NH⁷⁺ at a bond length of 3, 5fδ state: a lower bound for an excited state, by cutting at its nodes

An electron moves around two fixed nuclei on the z axis: A, of charge 7, at z = −1.5, and B, of charge 1, at z = 1.5. Its distances are a from A and b from B. In atomic units, without the constant Coulomb energy between A and B,
  H = −∇²/2 + V, with V = −7/a − 1/b.
Use the prolate spheroidal coordinates λ = (a + b)/3 and μ = (a − b)/3, and let p = λ² − μ², so that λ ≥ 1, −1 ≤ μ ≤ 1 and V = 4μ/p − 16λ/(3p). The eigenfunctions with angular momentum 2 about the axis can be taken to be (x + iy)² times a function of λ times a function of μ. E is the energy of the one with one node in λ and one node in μ, named here by its united-atom limit. Numerically, E ≈ −1.21126 (computed). The task is to prove E ≥ −1.214 without a basis set.

With the factor (x + iy)² taken out, 4.5p(H + 1.214) acts as the sum of
  L = −(λ² − 1)∂²/∂λ² − 6λ∂/∂λ + 5.463λ² − 24λ and
  M = −(1 − μ²)∂²/∂μ² + 6μ∂/∂μ + 18μ − 5.463μ².
Let F be L's eigenvalue with one node, and G be M's with one node. If −1.214 is replaced by a higher energy, F + G falls, because p > 0, and it vanishes at E. So the claim is that F + G ≥ 0. Numerically F ≈ −3.1823 and G ≈ 3.2492, so the two lower bounds can afford to lose 0.0669 between them.

To bound an eigenvalue with n nodes, cut the range at any n points. Vanishing there is n conditions, so by the min–max principle the eigenvalue is at least the lowest of the pieces' own lowest eigenvalues, for functions that vanish at the cuts. Nothing is lost if the cuts are at the true nodes. By Barta's inequality, a piece's lowest eigenvalue is at least the infimum of w = Lφ/φ, or Mφ/φ, for any smooth φ that is positive inside it. Take φ to be exp(−S) times a factor that vanishes at the cuts, with separate coefficients in S on each piece. Each round works on one variable, and first tries moving its cuts, if any are free to move. If there are none, or that wins back too little of the loss, it adds a term instead. The terms to try are drawn at random from a short list, with some constants sized from the computed mean of λ on its outermost piece. They are judged by the total over the pieces, since moving the cuts can share out a gain. Optimized values are only computed. The losses come from the printed numbers, as does the final percentage, which is rounded up.

A hydrogen-like 5f orbital with this energy has its radial node at r ≈ 2.57. At that distance from the axis in the midplane, λ = √(1 + 4r²/9), so first cut at λ = 2.
On 1 ≤ λ ≤ 2, with φ = (2 − λ) exp(−αλ),
  w = −α²(λ² − 1) + (6α − 24)λ + 5.463λ² − 2α(λ² − 1)/(2 − λ) + 6λ/(2 − λ).
The best choice is α ≈ 1.85, for which inf w ≈ −2.59.
On λ ≥ 2, with φ = (λ − 2) exp(−αλ),
  w = −α²(λ² − 1) + (6α − 24)λ + 5.463λ² + 2α(λ² − 1)/(λ − 2) − 6λ/(λ − 2).
The best choice is α ≈ 2.04, for which inf w ≈ −4.77.

First cut μ at the node of the united atom's spherical harmonic, μ = 0.
On −1 ≤ μ ≤ 0, with φ = −μ exp(−αμ),
  w = 2α(1 − μ²)/μ + 6 − α²(1 − μ²) + (18 − 6α)μ − 5.463μ².
The best choice is α ≈ 0.000, for which inf w ≈ −17.5.
On 0 ≤ μ ≤ 1, with φ = μ exp(−αμ),
  w = 2α(1 − μ²)/μ + 6 − α²(1 − μ²) + (18 − 6α)μ − 5.463μ².
The best choice is α ≈ 0.733, for which inf w ≈ 13.2.

Round 1. The bounds lose 1.6 on F and 21 on G, so work on G. The lowest piece is −1 ≤ μ ≤ 0. A piece's level rises as it shrinks, so adjust the cut numerically, towards equal bounds. Rounded, the new cut is at μ = −0.535, and inf w on the pieces is 2.93 and 2.95.

Round 2. The bounds lose 1.6 on F and 0.32 on G, so work on F. The lowest piece is λ ≥ 2. A piece's level rises as it shrinks, so adjust the cut numerically, towards equal bounds. Rounded, the new cut is at λ = 2.07, and inf w on the pieces is −3.67 and −3.75.

Round 3. The bounds lose 0.57 on F and 0.32 on G, so work on F. An attempt to move the cut gains little. The piece whose bound is furthest below its own computed level is λ ≥ 2.07, where the best S is about 2.02λ, for which w is 2.43, −3.29, −2.89, 14.09 and 106.53 at λ = 2.2, 2.7, 3.8, 6.5 and 11.8. Try another term in S:
  term | inf w on each piece
  1/(1 + λ) | −3.355, −3.052
  ln(1 + λ) | −3.354, −3.088
  λ³ | −3.453, −3.748
  1/(5 + λ) | −3.379, −3.138
On the unbounded piece, λ² or λ³ would send w to −∞, so neither is ever used there, and the last entry in such a row is just the old bound.
Keep 1/(1 + λ), which has the highest total, so that S = αλ + β/(1 + λ).

Round 4. The bounds lose 0.17 on F and 0.32 on G, so work on G. An attempt to move the cut gains little. The piece whose bound is furthest below its own computed level is −0.535 ≤ μ ≤ 1, where the best S is about 2.2487μ, for which w is 3.25, 3.34, 3.34, 3.21 and 3.03 at μ = −0.5, −0.1, 0.2, 0.6 and 0.9. Try another term in S:
  term | inf w on each piece
  μ² | 3.067, 3.293
  μ³ | 3.063, 3.185
  ln(2 − μ) | 3.069, 3.318
  1/(2 + μ) | 3.060, 3.253
  ln(1 + μ²) | 3.058, 3.265
Keep ln(2 − μ), which has the highest total, so that S = αμ + β ln(2 − μ).

Round 5. The bounds lose 0.17 on F and 0.18 on G, so work on G. The lowest piece is −1 ≤ μ ≤ −0.535. A piece's level rises as it shrinks, so adjust the cut numerically, towards equal bounds. Rounded, the new cut is at μ = −0.53852, and inf w on the pieces is 3.2484 and 3.2481.

Round 6. The bounds lose 0.17 on F and 0.0011 on G, so work on F. The lowest piece is 1 ≤ λ ≤ 2.07. A piece's level rises as it shrinks, so adjust the cut numerically, towards equal bounds. Rounded, the new cut is at λ = 2.0615, and inf w on the pieces is −3.233 and −3.233.

The bounds are now about −3.2334 and 3.2481, whose sum is safely positive. So it is enough to prove F ≥ −3.24 and G ≥ 3.24. On each piece, try subsets of the terms, and keep the fewest that leave room for rounding. Round their coefficients one at a time, optimizing the rest again. With these rounded coefficients, each piece's inequality is one for a polynomial on an interval, and is proved by Bernstein subdivision:
  1 ≤ λ ≤ 2.0615: φ = (2.0615 − λ) exp(−S) with S = 2.1λ + 1.96/(1 + λ) gives w ≥ −3.24
  λ ≥ 2.0615: φ = (λ − 2.0615) exp(−S) with S = 2.181λ + 2.6/(1 + λ) gives w ≥ −3.24
  −1 ≤ μ ≤ −0.53852: φ = (−0.53852 − μ) exp(−S) with S = 2.352μ + 0.2 ln(2 − μ) gives w ≥ 3.24
  −0.53852 ≤ μ ≤ 1: φ = (0.53852 + μ) exp(−S) with S = 2.335μ + 0.15 ln(2 − μ) gives w ≥ 3.24
Hence F + G ≥ 0, and E ≥ −1.214, which is within 0.23% of the computed E.